Temple and Lehmann bounds for the Buckingham polarization potential in the s wave

In the continuum in three dimensions, H = −∇² + V(r) (ħ = 1, mass ½), with V(r) = −24/(1 + r²)². Bound the lowest level E with ℓ = 0, using N-term polynomials in r times r e^(−2.5r) or in r² times r e^(−2r²) as reduced radial functions. Errors are relative to the binding energy.

Bounds are rounded outwards (lower ones down, upper ones up), and Temple's parameter ρ is rounded down. Errors and the gap come from the printed numbers.

Temple's bound, E ≥ ⟨H⟩ − σ²/(ρ − ⟨H⟩) with σ² = ⟨H²⟩ − ⟨H⟩², follows from (H − E)(H − ρ) ≥ 0. It needs a ρ above ⟨H⟩ and no higher than the rest of this sector's spectrum. Interval arithmetic shows V ≥ −0.507 − 0.016731/sinh²(1.3r) − 22.964396 sech²(1.3r). That Pöschl–Teller potential, a constant plus α²s(s − 1)/sinh²(αr) − α²b(b + 1) sech²(αr) with α = 1.3, s = 0.99 and b = 3.22, adds −α²(b − s − 2n)² to that constant for n nodes. It therefore has its second level at −0.507 − (1.3·0.23)² ≈ −0.596, so take ρ = −0.6. For reference, node counting gives −8.3966713 < E < −8.3966712. The tables give the N-term Ritz upper bound, that state's variance and Temple bound, and Lehmann's lower bound. Brackets give errors from the middle of the node count's interval.

For u = r e^(−2.5r), Hu/u = 5/r − 6.25 − 24/(1 + r²)². ⟨1/r⟩ = 5/2 = 2.5 and ⟨1/(1 + r²)²⟩ ≈ 0.583177, so ⟨H⟩ ≈ −7.74625. The square is 25/r² − 62.5/r + 39.0625 − 240/(r(1 + r²)²) + 300/(1 + r²)² + 576/(1 + r²)⁴, so ⟨H²⟩ ≈ 312.500 − 156.250 + 39.063 − 444.646 + 174.953 + 232.424 ≈ 158.04 and σ² ≈ 98.04. Temple subtracts 98.04/7.146 ≈ 13.72.
With u normalized and ru added, the matrices of 1, H and H² are S ≈ [[1, 0.6], [0.6, 0.48]], H ≈ [[−7.74625, −5.12974], [−5.12974, −2.78958]] and G ≈ [[158.044, 8.01584], [8.01584, 37.4553]]. From the unrounded entries, Ritz's equation is λ² + 2.93420λ − 39.2113 ≈ 0. Lehmann's bound, the best Temple bound in the span, is the root below ρ of det(G − ρH − λ(H − ρS)), here λ² − 121.543λ − 1121.26 ≈ 0.
N | Ritz | its σ² | its Temple bound | Lehmann
1 | −7.74 (7.8%) | 98.0 | −21.5 (156%) | −21.5 (156%)
2 | −7.89 (6.0%) | 47.9 | −14.47 (72%) | −8.62 (2.7%)
3 | −8.29 (1.3%) | 4.41 | −8.87 (5.6%) | −8.53 (1.6%)
4 | −8.385 (0.14%) | 2.26 | −8.68 (3.4%) | −8.51 (1.3%)
6 | −8.3910 (0.068%) | 2.44 | −8.71 (3.7%) | −8.429 (0.39%)
8 | −8.39603 (0.0076%) | 0.0822 | −8.4066 (0.12%) | −8.3986 (0.023%)
At N = 8 (1.5 s), the Ritz state's innermost 1% of probability carries 61% of σ², and its outermost 1% carries 6%.

For u = r e^(−2r²), Hu/u = 12 − 16r² − 24/(1 + r²)². ⟨r²⟩ = 3/8 = 0.375 and ⟨1/(1 + r²)²⟩ ≈ 0.5927476, so ⟨H⟩ ≈ −8.22594. The square is 144 − 384r² + 256r⁴ − 576/(1 + r²)² + 768r²/(1 + r²)² + 576/(1 + r²)⁴, so ⟨H²⟩ ≈ 144.000 − 144.000 + 60.000 − 341.423 + 126.274 + 226.258 ≈ 71.109 and σ² ≈ 3.443. Temple subtracts 3.443/7.626 ≈ 0.4515.
Adding r²u gives S ≈ [[1, 0.375], [0.375, 0.234375]], H ≈ [[−8.22594, −3.19607], [−3.19607, −0.850667]] and G ≈ [[71.1093, 28.7436], [28.7436, 15.4573]]. From the unrounded entries, Ritz's equation is λ² + 4.07007λ − 34.3182 ≈ 0. Lehmann's is λ² − 0.459021λ − 78.9614 ≈ 0.
N | Ritz | its σ² | its Temple bound | Lehmann
1 | −8.22 (2.1%) | 3.44 | −8.68 (3.4%) | −8.68 (3.4%)
2 | −8.236 (1.9%) | 3.64 | −8.72 (3.9%) | −8.66 (3.1%)
3 | −8.3869 (0.12%) | 0.276 | −8.423 (0.31%) | −8.420 (0.28%)
4 | −8.3879 (0.10%) | 0.318 | −8.429 (0.39%) | −8.415 (0.22%)
6 | −8.39591 (0.0091%) | 0.0356 | −8.4005 (0.046%) | −8.3985 (0.022%)
8 | −8.39658158 (0.0011%) | 0.004900 | −8.39722 (0.0065%) | −8.39691 (0.0028%)
At N = 8 (1.4 s), the Ritz state's innermost 1% of probability carries 7% of σ², and its outermost 1% carries 41%. The node count's ρ = −0.39 would take Lehmann's bound to −8.39688 (0.0025%).

With ρ = −0.6, the tables give at best −8.39691 ≤ E ≤ −8.39658158, a gap of 0.0039%.